Thermal magnetization of the spin-½ transverse-field Ising antiferromagnet on the Lieb lattice with two types of bond at T = 6

The infinite Lieb lattice has sites A, B and C in each cell (x,y). With a bare letter meaning cell 0, the bonds of type 1 are the translates of A–B, A–B(−1,0) and A–C; those of type 2 are the translates of A–C(0,−1). Each site has Pauli matrices X, Y, Z, and H is the sum of XᵢXⱼ over bonds of type 1, (1/2) XᵢXⱼ over bonds of type 2 and −3 Zᵢ over sites. Bound ⟨Z₁⟩, where spin 1 is on A, in any equilibrium state at temperature T = 6 that has all of H's symmetries.

Bounds are rounded outwards (lower ones down, upper ones up), unless marked "about". Gaps come from the printed numbers.

In equilibrium no local operator a can lower the free energy, which gives the energy–entropy balance ⟨a†[H,a]⟩/T ≥ ⟨a†a⟩ ln(⟨a†a⟩/⟨aa†⟩). The right side is convex, and so at least its tangent (1 + t)⟨a†a⟩ − c⟨aa†⟩ whenever c ≥ eᵗ.

Number the nearby sites 2 = B, 3 = B(−1,0), 4 = C, 5 = C(0,−1), 6 = A(1,0). Then [H, X₁] = −6iY₁ and [H, Z₁] = −2iY₁X₂ − 2iY₁X₃ − 2iY₁X₄ − iY₁X₅, and so on. Symmetry, with complex conjugation, reduces the averages needed below to m₁ = ⟨Z₁⟩, m₂ = ⟨X₁X₂⟩, m₃ = ⟨X₁X₄⟩, m₄ = ⟨X₁X₅⟩, m₅ = ⟨Z₂⟩ and m₆ = ⟨X₁X₆⟩. Each inequality is scaled to whole numbers.

For a lower bound:
a = X₁ + iY₁ has ⟨a†a⟩ = 2 − 2m₁, ⟨aa†⟩ = 2 + 2m₁ and ⟨a†[H,a]⟩ = −12 + 12m₁ − 4m₂ − 2m₃ − m₄, and with t = −1/4, c = 11/14 gives −81 + 213m₁ − 28m₂ − 14m₃ − 7m₄ ≥ 0.
a = Z₂ − iX₁Y₂ has ⟨a†a⟩ = 2 − 2m₂, ⟨aa†⟩ = 2 + 2m₂ and ⟨a†[H,a]⟩ = 4 + 6m₁ − 8m₂ + 6m₅ + 4m₆, and with t = 1, c = 11/4 gives 13 + 6m₁ + 49m₂ + 6m₅ + 4m₆ ≥ 0.
Added with weights 2, 1, these make −149 + 432m₁ − 7m₂ − 28m₃ − 14m₄ + 6m₅ + 4m₆ ≥ 0. As no m exceeds 1 in size, m₁ ≥ 5/24, about 0.208.

For an upper bound:
a = X₁ − iY₁ has ⟨a†a⟩ = 2 + 2m₁, ⟨aa†⟩ = 2 − 2m₁ and ⟨a†[H,a]⟩ = 12 + 12m₁ − 4m₂ − 2m₃ − m₄, and with t = 3/2, c = 9/2 gives 36 − 72m₁ − 4m₂ − 2m₃ − m₄ ≥ 0.
As no m exceeds 1 in size, m₁ ≤ 43/72, about 0.597.

Imposing this for every a on k connected sites, at 12 equally spaced t up to ±1.375, with stationarity and positive density matrices on k + 1 sites, is a semidefinite program. Gaps are relative to the last interval's midpoint, 0.447.
k | shapes of k sites | unknown averages | m₁ ≥ | m₁ ≤ | gap | time
1 | 3 | 12 | 0.252 | 0.566 | 70% | 0.2 s
2 | 3 | 68 | 0.398 | 0.482 | 19% | 0.4 s
3 | 6 | 402 | 0.420 | 0.474 | 12% | 10 s

At k = 3, the range is [−0.993, 0.993] without the balance inequalities, [0.420, 0.892] with only the negative t, [0.306, 0.474] with only the positive t, and [0.414, 0.475] with four t up to ±1.125. Leaving out stationarity gives [0.406, 0.478]. At other temperatures, with the t spaced to suit, it is [0.121, 0.127] at T = 24, [0.234, 0.251] at T = 12, [0.637, 0.764] at T = 3 and [0.789, 0.941] at T = 3/2.